The one-dimensional soft-Coulomb model of [H–He–H–H]⁺

Four electrons on a continuous line repel by w(r) = 1/√(r² + 1), in atomic units. Fixed nuclei of charges 1, 2, 1 and 1 at x = −3.75, −1.75, 0.75 and 3.75 attract each with v(x) = −1/√((x + 3.75)² + 1) − 2/√((x + 1.75)² + 1) − 1/√((x − 0.75)² + 1) − 1/√((x − 3.75)² + 1). E is the lowest singlet, and E′ the second singlet. Nuclear repulsion is not included.

Bounds, including those on v and orbital energies, are rounded outwards (lower ones down, upper ones up). Gaps come from the printed numbers.

Cutting the line at ±14 with Neumann conditions can only lower E, and v ≥ −0.384 outside. With one, two, three or four electrons out there, their repulsion dropped and the rest bounded as below, the energy is at least −5.688 − 0.384 = −6.072, −4.442 − 2 × 0.384 = −5.210, −2.559 − 3 × 0.384 = −3.711 or −4 × 0.384 = −1.536. So a lower bound for |x| < 14 holds on the whole line, up to −6.072.

At the nuclei, v(−3.75) = −1 − 2/√5 − 1/√21.25 − 1/√57.25 = −2.244, v(−1.75) = −1/√5 − 2 − 1/√7.25 − 1/√31.25 = −2.997, v(0.75) = −1/√21.25 − 2/√7.25 − 1 − 1/√10 = −2.276 and v(3.75) = −1/√57.25 − 2/√31.25 − 1/√10 − 1 = −1.806. Inside the cuts, orbitals 1 to 5 have energies of at least −2.559, −2.031, −1.722, −1.473, −1.176. Dropping w gives E ≥ −2 × 2.559 − 2 × 2.031 = −9.180.

A preliminary trial state gives E ≤ −6.49. Bazley's inequality w ≥ P[P(w + c)⁻¹P]⁻¹P − c holds for any projection P and shift c > 0. If P keeps the orbital products with energy under the cutoff −6.49 + 6c, all others stay at or above −6.49, and a finite matrix gives the bound. Projected singly, the pairs in the orbitals (1,1,2,2), even or odd under exchange, would trade means for harmonic means:
pair | number | ⟨w⟩ | 1/⟨1/(w + 0.02)⟩ − 0.02
(1,1) even | 1 | 0.724 | 0.647
(1,2) odd | 3 | 0.520 − 0.095 ≈ 0.425 | 0.374
(1,2) even | 1 | 0.520 + 0.095 ≈ 0.615 | 0.511
(2,2) even | 1 | 0.535 | 0.396
First order is about −9.180 + 0.724 + 3 × 0.425 + 0.615 + 0.535 ≈ −6.031. The cutoff −6.37 keeps 148 singlets and gives −6.517. The best trial state's main configurations in the first eight orbitals have these uncertified weights.
orbitals | energy | in that matrix's lowest state | in the best trial state
(1,1,2,4) | −2 × 2.559 − 2.031 − 1.473 = −8.622 | 0.4045 | 0.4012
(1,1,2,2) | −2 × 2.559 − 2 × 2.031 = −9.180 | 0.2590 | 0.2550
(1,1,2,3) | −2 × 2.559 − 2.031 − 1.722 = −8.871 | 0.1830 | 0.1823
(1,2,2,3) | −2.559 − 2 × 2.031 − 1.722 = −8.343 | 0.0345 | 0.0353
(1,2,3,3) | −2.559 − 2.031 − 2 × 1.722 = −8.034 | 0.0191 | 0.0206
(1,2,3,4) | −2.559 − 2.031 − 1.722 − 1.473 = −7.785 | 0.0178 | 0.0195
(1,1,2,5) | −2 × 2.559 − 2.031 − 1.176 = −8.325 | 0.0144 | 0.0140
all others | – | 0.0677 | 0.0721

Rayleigh–Ritz with walls at ±14 gives upper bounds, and gaps are relative to w's effect, 2.68.
c | cutoff | Neumann states | lower | upper | gap | time
0.02 | −6.37 | 148 | −6.517 | −6.501 | 0.60% | 0.16 s
0.15 | −5.59 | 380 | −6.5088 | −6.5027 | 0.23% | 0.31 s
0.3 | −4.69 | 971 | −6.5060 | −6.5033 | 0.10% | 1.0 s
So −6.5060 ≤ E ≤ −6.5033. Removing electrons in turn (the least spin is lowest, by Lieb–Mattis) leaves [H–He–H–H]²⁺ in [−5.68643, −5.68562], costing 0.81687 to 0.82038, then [H–He–H–H]³⁺ in [−4.44139, −4.44138], costing 1.24423 to 1.24505, then [H–He–H–H]⁴⁺ in [−2.55864, −2.55863], costing 1.88274 to 1.88276.

The same method encloses the other state.
state | bound without w (inside the cuts) | main orbitals and weight | lower | upper | minus E
second singlet | −8.871 | (1,1,3,3), 37% | −6.2786 | −6.2755 | [0.2247, 0.2305]

Moving the four nuclei gives:
spacings | nuclear repulsion | that plus E | E′ − E
1, 1.5, 2 | 4.1086 | [−3.6308, −3.6267] | [0.3773, 0.3883]
1.5, 2, 2.5 | 3.2482 | [−3.8211, −3.8156] | [0.2965, 0.3079]
2, 2.5, 3 | 2.660301 | [−3.8457, −3.8429] | [0.2247, 0.2305]
2.5, 3, 3.5 | 2.2434 | [−3.8107, −3.8054] | [0.1500, 0.1621]
3.5, 4, 4.5 | 1.7003 | [−3.7102, −3.7031] | [0.0519, 0.0682]
So along this path the total has a local minimum between (1.5, 2, 2.5) and (2.5, 3, 3.5).